Frustrating spins 1/2 on a polyhedron of 10 triangles and 1 quadrilateral

All 8 sites have spin s = 1/2. H = Σ J Sᵢ·Sⱼ over 17 bonds:
J = 1 on 1–4, 1–8, 2–3, 2–4, 2–7, 2–8, 3–6, 4–5, 4–6, 5–8, 6–7, 6–8
J = x on 1–2, 3–4, 4–8, 5–6, 7–8
As x rises from 0, bound the first point x* at which the ground state's total spin changes.

Bounds are rounded outwards (lower ones down, upper ones up), and the intercepts and slopes of the states' lines are rounded up.

Write H = A + xB. For x ≤ 0, Lieb–Mattis applies to the sublattices {1,2,5,6} and {3,4,7,8}, of spins 4×1/2 = 2 and 4×1/2 = 2, so S = 0. Let E be the lowest energy with S = 0, and F that of the other 4 sectors. Certified diagonalization (<0.1 s) gives, at x = 0:
S | multiplets | energy ≥ | slope ⟨B⟩ ≤
0 | 14 | −4.646 | 1.145
1 | 28 | −4.137 | 0.997
2 | 20 | −2.792 | 0.988
3 | 7 | −0.415 | 1.104
The one sector left out has energy ≥ 2.999.

Split B into solvable pieces, with S(…) summing spins:
  0.5 S₄·S(3,8) ≥ −0.5×(1/2)×(1 + 1) = −0.5; likewise S₈·S(4,7)
  S₁·S₂ ≥ −(1/2)×(1/2 + 1) = −0.75; likewise S₅·S₆
  0.5 S₃·S₄ ≥ −0.5×(1/2)×(1/2 + 1) = −0.375; likewise S₇·S₈
Pairs in several pieces get their full J: 2×0.5 = 1 on 3–4, 4–8 (and pairs equivalent by symmetry). So B ≥ −2×0.5 − 2×0.75 − 2×0.375 = −3.25. By Weyl, F ≥ −4.137 − 3.25x while E's state at x = 0 gives E ≤ −4.645 + 1.145x, so x* ≥ 0.508/4.395 ≥ 0.115.

E and F are concave, so they lie above their chords and below their states' lines ⟨A⟩ + x⟨B⟩. The spin holds while one of E's lines is under F's chords, and has changed once one of F's lines is under E's chords.
x = 2: E ≥ −6.394 with line −0.413 − 2.989x, and F ≥ −5.372 (S = 1) with line −0.933 − 2.219x.
  −4.645 + 1.145x minus F's chord is −0.508 at 0 and 3.017 at 2, so x* ≥ 2×0.508/3.525 ≥ 0.28.
x = 1: E ≥ −3.875 with line −3.135 − 0.739x, and F ≥ −3.417 (S = 1) with line −3.665 + 0.249x.
  [0, 1] is safe: at worst, where two of E's lines meet at 1.51/1.884, −3.727 < −3.560.
  [1, 2] is safe: at worst, where two of E's lines meet at 2.722/2.25, −4.029 < −3.828.

So S = 0 for every x up to 2, and x* is larger, if it exists. Classical spins start to cant near 0.667. Further diagonalization finds a ground state with S = 0 at x = 3, 5 and 10.